A Delsarte–Yudin test of the roots of D₁₀ as a ground state of 1/r⁴ on S⁹

N = 180 classical particles lie on the unit sphere in ℝ¹⁰, and r is the chord between two. The energy E sums 1/r⁴ over all 16110 pairs, and E₀ is its minimum. The candidate is the vectors in ℝ¹⁰ with 2 entries ±1 and any others 0, normalized.

Bounds are rounded outwards (lower ones down, upper ones up). Unlike other decimals, differences from a bound (also as percentages) use its printed value, and shares of the slack are rounded so that they add up.

A vector that shares j nonzero positions with a given one, i of them with the opposite sign, can be chosen in C(2, j) C(j, i) C(8, 2 − j) 2^(2 − j) ways, and the inner product is (j − 2i)/2.

With t = x·y = 1 − r²/2, a pair has f(t) = 1/(2 − 2t)². The zonal polynomials of S⁹ are P₁ = t, P₂ = (10t² − 1)/9, P₃ = (4t³ − t)/3, P₄ = (56t⁴ − 24t² + 1)/33, P₅ = (224t⁵ − 140t³ + 15t)/99, P₆ = (1344t⁶ − 1120t⁴ + 210t² − 5)/429, … Decimals are calculated from unrounded values, and then rounded.
t | partners n | f | P₂ | P₃ | P₄ | P₅
−1 | 1 | 1/16 | 1 | −1 | 1 | −1
−1/2 | 32 | 1/9 | 1/6 | 0 | −1/22 | 1/33
0 | 114 | 1/4 | −1/9 | 0 | 1/33 | 0
1/2 | 32 | 1 | 1/6 | 0 | −1/22 | −1/33
So E/N = ½ Σ n f = 9233/288. The candidate's structure factors S_k = 1 + Σ n P_k are S₁ = 0, S₂ = 0, S₃ = 0, S₄ = 28/11, S₅ = 0, S₆ = 64/143, so it's a 3-design. Any configuration's S_k are sums of squares, and for h = Σ c_k P_k,
2E/N = 180c₀ − h(1) + Σ n (f − h) + Σ_(k≥1) c_k S_k.
A bound needs h ≤ f and c₁, c₂, … ≥ 0.

Interpolating f at its own −1, −1/2, −1/2, 0, 0, 1/2, 1/2 gives Newton coefficients 1/16, 7/72, 11/108, 17/108, 23/108, 35/54, 47/27, and h = 3799/10080 + (41/42) P₁ + (10949/6720) P₂ + (25/12) P₃ + (3025/1512) P₄ + (121/84) P₅ + (6721/12096) P₆. It proves E₀/N ≥ 29.38, and misses the candidate by (c₄S₄ + c₆S₆)/2 ≈ 2.7.

In an ideal 5-design, the 179 partners would have Σt = −1, Σt² = 17, Σt³ = −1, Σt⁴ = 7/2, Σt⁵ = −1. Gauss quadrature puts them at the roots of 92t³ + 36t² − 17t − 3, that is at −0.6072, −0.1477, 0.3636, with weights 17.04, 96.88, 65.07. Let h touch f nearby. The divided differences of f at −3/5, −3/5, −1/5, −1/5, 1/3, 1/3 are
order 0: 25/256, 25/256, 25/144, 25/144, 9/16, 9/16
order 1: 125/1024, 875/4608, 125/432, 35/48, 27/16
order 2: 3125/18432, 6875/27648, 475/576, 115/64
order 3: 21875/110592, 11375/18432, 175/96
order 4: 33125/73728, 15875/12288
order 5: 44375/49152
Newton's products expand as
t + 3/5 = 3/5 + P₁
(t + 3/5)² = 23/50 + (6/5) P₁ + (9/10) P₂
(t + 3/5)²(t + 1/5) = 53/250 + (17/20) P₁ + (63/50) P₂ + (3/4) P₃
(t + 3/5)²(t + 1/5)² = 637/5000 + (74/125) P₁ + (2061/1750) P₂ + (6/5) P₃ + (33/56) P₄
(t + 3/5)²(t + 1/5)²(t − 1/3) = 251/15000 + (13267/105000) P₁ + (3477/8750) P₂ + (583/800) P₃ + (209/280) P₄ + (99/224) P₅
So h = 0.36317 + 0.8737 P₁ + (887477/688128) P₂ + 1.3454 P₃ + 0.93864 P₄ + 0.39901 P₅. The slack f − h = (625/49152)(t + 3/5)²(t + 1/5)²(t − 1/3)²(83 − 71t)/(1 − t)² is nonnegative on [−1, 1). Hence E₀/N ≥ (180c₀ − h(1))/2 ≈ (180 × 0.36317 − 4001/768)/2, and
30.08 ≤ E₀/N ≤ 32.06.

These bounds differ by 1.98, which is 53% of the 3.74 saved over random positions. Of the slack, 2.2% comes from t = −1, 0.3% from t = −1/2, 4.9% from t = 0, 32.2% from t = 1/2 and 60.4% from S₄. The candidate is not a ground state: numerical descent reaches a verified E/N ≤ 30.31, which is below the candidate's E/N by 1.75, or 88% of the gap. So 30.08 ≤ E₀/N ≤ 30.31.

Lower degrees give 22.1 (degree 1, contacts at −0.006), 25.1 (degree 2, contacts at −1, 0.09), 29.0 (degree 3, contacts at −0.335, 0.282) and 29.7 (degree 4, contacts at −1, −0.255, 0.327).